Lowest level of a nonomino with free, hard and attractive walls

· A · · ·
· B C D E
F G H I ·

In the union of these 9 unit squares, a particle has the energy ∫|∇ψ|² + ∮αψ², so that ∂ψ/∂n + αψ = 0 on the boundary. Here α = −1 along the left of F; α = ∞ (hard, ψ = 0) along the top of CDE and the bottom of E; and α = 0 (free, or Neumann) on every other wall. Bound the lowest eigenvalue λ, in the continuum, and decide its sign. Which shared edges matter most to the lower bound?

Bounds are rounded outwards (lower ones down, upper ones up). Gaps and losses come from the printed numbers.

Along a straight run of squares, the energy per unit probability is at least the lowest level of an interval with the same length and end coefficients.

direction | runs | length | α at the ends | level ≥
along x | A | 1 | 0, 0 | 0
along x | BCDE | 4 | 0, 0 | 0
along x | FGHI | 4 | −1, 0 | −1.002
along y | ABG | 3 | 0, 0 | 0
along y | CH, DI | 2 | 0, ∞ | 0.616
along y | E | 1 | ∞, ∞ | 9.869
along y | F | 1 | 0, 0 | 0

No square's two runs are cheaper than F's, so slicing gives λ ≥ −1.002.

From above, try a piecewise bilinear ψ with these corner values:

 ·  0  0  ·  ·  ·
 ·  1  0  0  0  0
20  5  1  0  0  0
19  7  2  1  0  ·

Summed over A to I, ∫|∇ψ|² = (4 + 84 + 4 + 0 + 0 + 1104 + 136 + 12 + 4)/6 = 674/3 and ∫ψ² = (4 + 150 + 4 + 0 + 0 + 6402 + 574 + 42 + 4)/36 = 1795/9. The integral of ψ² is 1141/3 where α = −1. So λ ≤ −1401/1795 ≤ −0.7805.

Hersch's method gives each shared edge its own number p, and adds p∫ψ² over that edge to the energy on one side and −p∫ψ² on the other, which changes nothing in total. Each square then separates into intervals with these Robin coefficients at their ends (α at walls), and λ is at least the lowest square's level. The table gives each interval's two coefficients and its ground state, with rounded constants and coordinates measured within the square, and adds up the exact levels, each rounded down.

square | x ends: ground state | y ends: ground state | level ≥
A | (0, 0): 1 | (−0.7, 0): cosh(0.948(1−y)) | −0.898
B | (0, 1.44): cos(0.975x) | (−1.3, 0.7): cosh(1.36(1−y) + 0.57) | 0.951 − 1.840 = −0.889
C | (−1.44, 1.09): cosh(1.46(1−x) + 0.96) | (−0.55, ∞): sin(1.11(1−y)) | −2.140 + 1.234 = −0.906
D | (−1.09, 3.27): sinh(0.905(1−x) + 0.28) | (−1.02, ∞): sinh(0.245(1−y)) | −0.820 − 0.061 = −0.881
E | (−3.27, 0): cosh(3.28(1−x)) | (∞, ∞): sin(πy) | −10.754 + 9.869 = −0.885
F | (−1, 1.32): sinh(0.953(1−x) + 0.91) | (0, 0): 1 | −0.909
G | (−1.32, 1.16): cosh(1.33(1−x) + 1.3) | (0, 1.3): cos(0.943y) | −1.777 + 0.889 = −0.888
H | (−1.16, 1.1): cosh(1.17(1−x) + 1.8) | (0, 0.55): cos(0.680y) | −1.362 + 0.462 = −0.900
I | (−1.1, 0): cosh(1.28(1−x)) | (0, 1.02): cos(0.867y) | −1.647 + 0.750 = −0.897

Hence λ ≥ −0.909, set by F. Subdividing tightens this. Each row below uses the optimal p on its grid for the lower bound, and Rayleigh–Ritz with piecewise biquadratic functions for the upper one. The best trial state's kinetic energy is 1.25. Graded parts grow as 1:3:5:… from both ends.

parts per side | numbers p | functions | lower | upper | gap/kinetic energy | time
1 | 10 | 43 | −0.907 | −0.877 | 2.4% | 8 ms
2 equal | 56 | 159 | −0.898 | −0.883 | 1.2% | 10 ms
4 graded | 256 | 607 | −0.8907 | −0.8862 | 0.36% | 20 ms
8 graded | 1088 | 2367 | −0.8883 | −0.8868 | 0.12% | 70 ms
16 graded | 4480 | 9343 | −0.88743 | −0.88699 | 0.035% | 0.5 s

The attraction pulls λ below zero, which the bilinear trial state is the first to prove.

The undivided squares give −0.9064 with optimal p. Here one edge at a time is held at p = 0, a plain Neumann cut, and the others are re-optimized.

edge | size of its best p | λ ≥ | loss
F–G | 1.33 | −1.4393 | 0.5329
B–G | 1.31 | −0.9867 | 0.0803
G–H | 1.16 | −0.9390 | 0.0326
B–C | 1.44 | −0.9197 | 0.0133
A–B | 0.71 | −0.9106 | 0.0042
H–I | 1.11 | −0.9096 | 0.0032
C–H | 0.55 | −0.9079 | 0.0015
D–I | 1.03 | −0.9070 | 0.0006
C–D | 1.09 | −0.9068 | 0.0004
D–E | 3.27 | −0.9065 | 0.0001

The largest p, 3.27 at D–E, isn't the most needed: its two squares hold <0.1% of the best trial state, and those of F–G hold 97%.